Weighted clusters for the SU(3) Heisenberg model on a four-coordinated tetragonal net, J = (1, 1)

SU(3) spins, each with three colours, sit on an infinite four-coordinated tetragonal net. Its 3D cell has eight sites (A1 to A8), and A2(0,0,1) is A2 shifted by (0,0,1) cells. Each cell's 16 bonds form two symmetry classes:
class 1, J₁ = 1: A1–A2, A1–A2(0,0,1), A3–A4, A3–A4(0,0,−1), A5–A8, A5–A8(0,0,−1), A6–A7, A6–A7(0,0,1) (making chains)
class 2, J₂ = 1: A1–A3, A1–A8(−1,0,−1), A2–A4(0,1,−2), A2–A5, A3–A7(−1,−1,1), A4–A6(0,−1,−1), A5–A6, A7–A8(0,1,1) (making chains)
H = Σ J Pᵢⱼ counts each bond once. Pᵢⱼ swaps two sites' colours. Bound the ground-state energy per site, e.

Bounds are rounded outwards (lower ones down, upper ones up), and a tiny safety margin can shift even round values. Gaps and percentages come from the printed numbers.

Let p₁, p₂ be the means of ⟨P⟩ over each class. Then e = p₁ + p₂. The contents of Young diagrams with at most three rows show 2p₁ + 2p₂ ≥ −2 on a four-arm star (A1, A2, A3, A2(0,0,1), A8(−1,0,−1)). Multiplying by 0.5 gives e ≥ −1.0000.

Any state bounds e from above. These repeat a unit along the given cell vectors, perhaps with commuting or disjoint gates on top, so that interval arithmetic can evaluate them on the infinite lattice.
optimized unit | repeated by | e ≤
eight unentangled spins | (1,0,0) (0,1,0) (0,0,1) | 10⁻⁶
one 10-site, one 8-site and one 6-site cluster | (1,0,1) (0,1,2) (0,0,3) | −0.3997
one 10-site, one 8-site and one 6-site cluster joined by six 3-site and three 2-site gates | (1,0,1) (0,1,2) (0,0,3) | −0.4899

For Anderson's cluster bound, spread one cell's total couplings, 8 for p₁ and 8 for p₂, over the matching terms in a cluster, to make an operator W. Averaged over its symmetry copies, ⟨W⟩ = 8e in the ground state, so e ≥ λ/8 for its lowest eigenvalue λ. The weights can be tuned, and other terms added with weights that cancel over equivalent places, since neither changes that average. These are five of 38 clusters tried with tuned weights, each the best trade-off of bound and simplicity in its size range, except III, picked as a weaker contrast:
I, A1 with its four neighbours: A1, A2, A2(0,0,1), A3, A8(−1,0,−1)
II, a class-2 bond with its six neighbours: A1, A3, A2(0,0,1), A4(0,0,−1), A2, A4, A8(−1,0,−1), A7(−1,−1,1)
III, an octagon: A1, A2, A5, A8, A7(0,−1,−1), A6(0,−1,−2), A4(0,0,−1), A3
IV, A1 with its four neighbours and four further sites: A1, A2, A2(0,0,1), A3, A8(−1,0,−1), A1(0,0,1), A1(0,0,−1), A7(−1,−1,1), A7(−1,−1,−2)
V, A1 with its four neighbours and six further sites: A1, A2, A2(0,0,1), A3, A8(−1,0,−1), A1(0,0,1), A1(0,0,−1), A5, A4(0,1,−1), A5(0,0,1), A4(0,1,−2)

The table has certified lower bounds on e, with the number of free weights in brackets. The gap is from a row's best bound to the best trial state's energy, relative to 1.1566, that state's depth below the infinite-temperature energy 2/3.
cluster | sites | bonds by class | equal weights | tuned weights | added pair terms | added three-site terms | gap | seconds
I | 5 | 2+2 | −1.0001 | none free | none free | none free | 44% | <0.1
II | 8 | 4+3 | −1.1189 | −0.9909 (2) | −0.9909 (4) | −0.9875 (8) | 43% | 0.5
III | 8 | 4+4 | −1.3516 | none free | −1.3516 (1) | −1.3516 (2) | 75% | 0.3
IV | 9 | 4+4 | −1.3471 | −1.0001 (2) | −1.0001 (4) | −0.9968 (8) | 44% | 0.9
V | 11 | 4+6 | −1.1049 | −0.9847 (3) | −0.9830 (13) | not run | 43% | 9
On V, tuned weights close 20% of the gap from −1.1049 and added pair terms 0.28%. The 5 sites of I beat the 8 of III by 0.3515.

Number the sites of II from 1 to 8. Each row's terms share its weight evenly.
for | terms | equal weight | mean in a ground state of that W | tuned weight
p₁ | 1–3, 2–4 | 4 | −0.470 | 4
p₁ | 1–5, 2–6 | 4 | −0.470 | 4
p₂ | 1–2 | 8/3 | −0.033 | 4
p₂ | 1–7, 2–8 | 16/3 | −0.957 | 4
Equal weights let p₂ be −0.957 on 1–7 but −0.033 on the equivalent 1–2. Tuning gives these two terms the weights 2.0 and 4.0, and both means become −0.274 in a mixture of the tuned W's lowest states. For the Young diagrams [3,3,2], [4,2,2], [6,1,1], [5,2,1], [4,3,1], W's lowest levels are −7.9267, −7.9102, −6.9282, −6.6365, −6.4428, and no other sector goes below the least of them. With these rounded weights, interval Cholesky factorization proves W ≥ −7.9268, so e ≥ −0.9909.

The best lower bound is the table's entry for V with added pair terms, whose certificate isn't printed. So −0.9830 ≤ e ≤ −0.4899, which is 0.4899 to 0.9830 below the unentangled state's 0.
uncertified mean | optimum of cluster V | best trial state | difference × coefficient in e
p₁ | −0.2759 | −0.3872 | −0.1113
p₂ | −0.7070 | −0.1028 | 0.6042
The last column adds up to 0.4929, which differs from cluster V's gap of 0.4931 owing to rounding.

Retuning cluster II, without added terms, at other values of J₂ gives these bounds, beside its uncertified means:
J₂ | e ≥ | p₁ | p₂
0.25 | −0.9366 | −0.98 | 0.17
0.5 | −0.9160 | −0.91 | −0.004
0.75 | −0.9367 | −0.82 | −0.16
1.25 | −1.0987 | −0.40 | −0.56
1.5 | −1.2493 | −0.32 | −0.62
2 | −1.5799 | −0.21 | −0.69
Used as a trial state at another J₂, the original ground state has energy e + (p₂)(J₂ − 1), which can't be below that row's bound. Since e ≤ −0.4899, J₂ = 0.25 gives p₂ ≤ (−0.9366 + 0.4899)/(−0.75) ≤ 0.596.